Two-electron density-matrix bounds for quintet VBr, (12e, 10o)

The bond length is set to 2.36 Å. H is the Coulomb Hamiltonian of 12 electrons in the 10 natural orbitals of a ⁵B₂ CASSCF/cc-pVDZ solution, with 23 inner orbitals (12 a₁, 1 a₂, 5 b₁, 5 b₂) kept full. This finite model is defined by its integrals in double precision, and its lower bounds say nothing about the continuum.

Orbitals (C2v labels; main atomic weights; outer means beyond the valence shells):
1 (b₁): Br 4pπ
2 (a₁): Br 4sσ
3 (b₂): Br 4pπ
4 (a₁): Br 4pσ
5 (b₁): V 3dπ
6 (a₁): on V; V 3d 72%, V 4s 18%
7 (a₂): V 3dδ
8 (a₁): σ on V; V 4s 65%, V 3d 26%
9 (b₂): outer Br dπ
10 (a₁): outer Br d

The determinant Φ with occupations |2222111100⟩ and unpaired spins up lies at −3515.3650 hartree. E is H's lowest quintet eigenvalue, in millihartree (mEh) from there, and −E will be called the correlation energy. How closely does each positivity condition bound E, and what does it forbid?

Energy bounds are rounded outwards (lower ones down, upper ones up). The gaps and percentages that follow come from the printed numbers, and are rounded down where marked ≥.

⟨H⟩ is linear in the one- and two-electron density matrices (the moments), so its minimum under conditions that every state obeys is a lower bound, here certified in interval arithmetic. The minimizing moments are called the optimum. With annihilators a, occupations n = a†a and their total N, ⟨B†B⟩ ≥ 0 for any linear combination B of monomials aa (D), a†a† (Q) or a†a (G). For aaa (T1) or a†aa (T2), the three-electron terms cancel in ⟨B†B + BB†⟩ ≥ 0. T2′ is ⟨B†B + CC†⟩ ≥ 0, where C is of type a†aa and B adds single annihilators to it. The moments are averaged over the quintet (Ψ's below, too), and obey the sum rules ⟨S²⟩ = 6 and ⟨X(N − 12)⟩ = 0 for X = 1 or a†a. So the 12 electrons form 18 singlet and 48 triplet pairs, and the 8 holes 7 and 21. The 755 distinct moments fill blocks of these sizes.
operators | A₁ | A₂ | B₁ | B₂
D, Q, spin 0 | 22 | 9 | 12 | 12
D, Q, spin 1 | 12 | 9 | 12 | 12
G, spin 0 | 34 | 18 | 24 | 24
G, spin 1 | 34 | 18 | 24 | 24
T1, spin 1/2 | 93 | 73 | 82 | 82
T1, spin 3/2 | 24 | 32 | 32 | 32
T2, spin 1/2 | 284 | 220 | 248 | 248
T2, spin 3/2 | 117 | 105 | 114 | 114

H couples Φ by V = 136 mEh to a function with occupations |2211111111⟩ that lies Δ = 1578 above it, so those two alone reach about Δ/2 − √(V² + Δ²/4) = −12. Full CI (2,060 ⁵B₂ functions) gives a state Ψ with the leading weights |2222111100⟩ 0.985, |2211111111⟩ 0.0061, |2220111102⟩ 0.0024, |2202111120⟩ 0.0022, |2220111120⟩ 0.0020, |2202111102⟩ 0.0011 and occupations 2.000, 1.999, 1.987, 1.984, 1.000, 1.000, 1.000, 1.000, 0.016, 0.014. Ψ proves E ≤ −26.1009 and is numerically exact, so a lower bound's gap to that is its own slack. Among cheaper upper bounds, CISD (204 functions) gives −25.77, CISDT (842 functions) gives −25.89 and CISDTQ (1,661 functions) gives −26.1006, with excitations counted by orbital occupations.

In the ladder, Pauli caps each spin orbital at one electron. An eigenvalue is the least value of a condition's mean square over B with coefficients of norm 1, and the last column has those below −10⁻⁵ of the next two conditions, at each optimum.
conditions | E ≥ | gap | gap over −E | seconds | eigenvalues
D | −10953 | 10926.8991 | 41864% | 0.5 | Q −5.0, G −30
D+Pauli | −8316 | 8289.8991 | 31761% | 0.6 | Q −1.0, G −10
DQ | −1602 | 1575.8991 | 6038% | 0.8 | G −2.8, T1 −0.50
DG | −36.93 | 10.8291 | 41% | 1.1 | Q −0.086, T1 −0.084
DQG | −29.64 | 3.5391 | 14% | 1.3 | T1 −0.0042, T2 −0.0080
DQG+T1 | −27.559 | 1.4581 | 5.6% | 3.2 | T2 −0.0012, T2′ −0.0014
DQG+T2 | −26.426 | 0.3251 | 1.2% | 18 | T1 −0.00002, T2′ −0.00020
DQG+T1+T2 | −26.425 | 0.3241 | 1.2% | 16 | T2′ −0.00020
DQG+T1+T2′ | −26.1635 | 0.0626 | 0.24% | 20 | –

D alone lets orbital 5 [V 3dπ] hold 5.85 electrons, and Pauli closes 24% of the D gap.

The D+Pauli optimum violates Q, for example on orbital 7 [V 3dδ]. For B = a†₇↑a†₇↓, B†B = (1−n₇↑)(1−n₇↓) = 1 − n₇↑ − n₇↓ + n₇↑n₇↓ has the rounded mean 0.000 in Ψ, but −1.000 in that optimum. In all, Q closes 81% of the D+Pauli gap. Imposing this inequality alone gives E ≥ −7755, or 8.4% of the gain from Q.

The DQ optimum violates G, for example on orbitals 3 [Br 4pπ] and 6 [on V]. For B = a†₃↑a₆↓, B†B = (1−n₃↑)n₆↓ = n₆↓ − n₃↑n₆↓ has the mean 0.003 in Ψ, but −1.162 in that optimum. In all, G closes 99.8% of the DQ gap. Imposing this inequality alone gives E ≥ −1600, or 0.1% of the gain from G. All of G on these 2 orbitals gives E ≥ −1599, or 0.2% of that gain.

The DG optimum violates Q, for example on orbitals 4 [Br 4pσ] and 8 [σ on V]. Take B₁ = a†₄↑a†₄↓ and B₂ = a†₈↑a†₈↓.
rounded mean of | Ψ | DG
B₁†B₁ = (1−n₄↑)(1−n₄↓) = 1 − n₄↑ − n₄↓ + n₄↑n₄↓ | 0.005 | 0.001
B₂†B₂ = (1−n₈↑)(1−n₈↓) = 1 − n₈↑ − n₈↓ + n₈↑n₈↓ | 0.000 | 0.000
B₁†B₂ = a₄↓a₄↑a†₈↑a†₈↓ = a†₈↑a†₈↓a₄↓a₄↑ | 0.000 | −0.043
In the last column B₂ has a mean square of about zero, which by Cauchy–Schwarz leaves no room for such a cross term. For B = B₁ + B₂, ⟨B†B⟩ = 0.001 + 0.000 − 2×0.043 = −0.085, against 0.005 in Ψ. In all, Q closes 67% of the DG gap. Imposing this 2×2 block alone gives E ≥ −36.84, or 1.2% of the gain from Q. All of Q on these 2 orbitals gives E ≥ −36.84, or 1.2% of that gain.

The DQG optimum violates T1, for example on orbitals 5 [V 3dπ] and 10 [outer Br d]. For B = a₁₀↑a₅↓a₅↑ (braces are anticommutators), {B†, B} = n₅↑n₅↓n₁₀↑ + (1−n₅↑)(1−n₅↓)(1−n₁₀↑) = 1 − n₅↑ − n₅↓ − n₁₀↑ + n₅↑n₅↓ + n₅↑n₁₀↑ + n₅↓n₁₀↑ has the mean 0.0001 in Ψ, but −0.0014 in that optimum. In all, T1 closes 59% of the DQG gap. Imposing this inequality alone gains next to nothing. All of T1 on these 2 orbitals gains next to nothing.

The DQG optimum violates T2, for example on orbitals 3 [Br 4pπ], 4 [Br 4pσ], 9 [outer Br dπ] and 10 [outer Br d]. Take B₁ = a†₁₀↓a₉↑a₃↑ and B₂ = a†₉↓a₉↑a₄↑.
rounded mean of | Ψ | DQG
{B₁†, B₁} = n₃↑n₉↑(1−n₁₀↓) + (1−n₃↑)(1−n₉↑)n₁₀↓ = n₁₀↓ + n₃↑n₉↑ − n₃↑n₁₀↓ − n₉↑n₁₀↓ | 0.0035 | 0.0019
{B₂†, B₂} = n₄↑n₉↑(1−n₉↓) + (1−n₄↑)(1−n₉↑)n₉↓ | 0.0018 | 0.0009
{B₁†, B₂} = −[n₉↑ + (1−n₉↑)]a†₃↑a†₉↓a₁₀↓a₄↑ = −a†₃↑a†₉↓a₁₀↓a₄↑ | 0.0022 | 0.0030
In the last column the cross term's size exceeds the Cauchy–Schwarz limit √(0.0019×0.0009) = 0.0013. For B = B₁ − B₂, ⟨B†B + BB†⟩ = 0.0019 + 0.0009 − 2×0.0030 = −0.0032, against 0.0009 in Ψ. In all, T2 closes 91% of the DQG gap. Imposing this 2×2 block alone gives E ≥ −29.34, or 9.3% of the gain from T2. All of T2 on these 4 orbitals gives E ≥ −28.71, or 29% of that gain.

The DQG+T1 optimum violates T2, for example on orbitals 3 [Br 4pπ], 4 [Br 4pσ] and 9 [outer Br dπ]. Take B₁ = a†₄↓a₄↑a₃↑ and B₂ = a†₉↓a₉↑a₃↑.
rounded mean of | Ψ | DQG+T1
{B₁†, B₁} = n₃↑n₄↑(1−n₄↓) + (1−n₃↑)(1−n₄↑)n₄↓ = n₄↓ + n₃↑n₄↑ − n₃↑n₄↓ − n₄↑n₄↓ | 0.00429 | 0.00452
{B₂†, B₂} = n₃↑n₉↑(1−n₉↓) + (1−n₃↑)(1−n₉↑)n₉↓ | 0.00066 | 0.00041
{B₁†, B₂} = [n₃↑ + (1−n₃↑)]a†₄↑a†₉↓a₉↑a₄↓ = a†₄↑a†₉↓a₉↑a₄↓ | −0.00155 | −0.00164
In the last column the cross term's size exceeds the Cauchy–Schwarz limit √(0.00452×0.00041) = 0.00136. For B = B₁ + 3B₂, ⟨B†B + BB†⟩ = 0.00452 + 9×0.00041 − 6×0.00164 = −0.00163, against 0.00093 in Ψ. In all, T2 closes 78% of the DQG+T1 gap. Imposing this 2×2 block alone gives E ≥ −27.547, or 1.1% of the gain from T2. All of T2 on these 3 orbitals gives E ≥ −27.546, or 1.1% of that gain.

T2′ closes 81% of the DQG+T1+T2 gap. Its eigenvalue −0.00020 at that optimum belongs to B = 0.90 a₁₀↑ + 0.15 a₆↑ − 0.10 a†₁₀↓a₁₀↑a₆↓ − 0.10 a†₉↓a₉↑a₆↓ + …

The optima's moments, here and above, are uncertified. In this selection, n with no arrow counts both spins, and S is an orbital's spin.
rounded mean of | Ψ | DQG+T1+T2′ | DQG+T1 | DQG | DQ
n₁ | 2.000 | 2.000 | 1.999 | 1.999 | 1.990
n₂ | 1.999 | 1.999 | 1.999 | 1.998 | 1.909
n₃ | 1.987 | 1.986 | 1.985 | 1.983 | 1.077
n₄ | 1.984 | 1.984 | 1.983 | 1.981 | 1.094
n₅ | 1.000 | 1.000 | 1.001 | 1.001 | 1.009
n₆ | 1.000 | 1.000 | 1.001 | 1.001 | 1.019
n₇ | 1.000 | 1.000 | 1.001 | 1.001 | 1.000
n₈ | 1.000 | 1.000 | 1.001 | 1.004 | 1.056
n₉ | 0.016 | 0.016 | 0.017 | 0.017 | 0.923
n₁₀ | 0.014 | 0.014 | 0.015 | 0.016 | 0.923
a†₁₀↑a†₁₀↓a₄↓a₄↑ | −0.048 | −0.048 | −0.049 | −0.047 | −0.013
a†₉↑a†₉↓a₃↓a₃↑ | −0.047 | −0.047 | −0.047 | −0.047 | −0.011
a†₉↑a†₉↓a₄↓a₄↑ | −0.045 | −0.045 | −0.048 | −0.047 | −0.010
S₇·S₈ | 0.250 | 0.250 | 0.250 | 0.249 | 0.000
S₅·S₇ | 0.250 | 0.250 | 0.250 | 0.249 | 0.000

So −26.1635 ≤ E ≤ −26.1009. CISD provably holds at least 25.77/29.64 ≥ 86.9% of the correlation energy by DQG, and 25.77/26.1635 ≥ 98.4% by DQG+T1+T2′.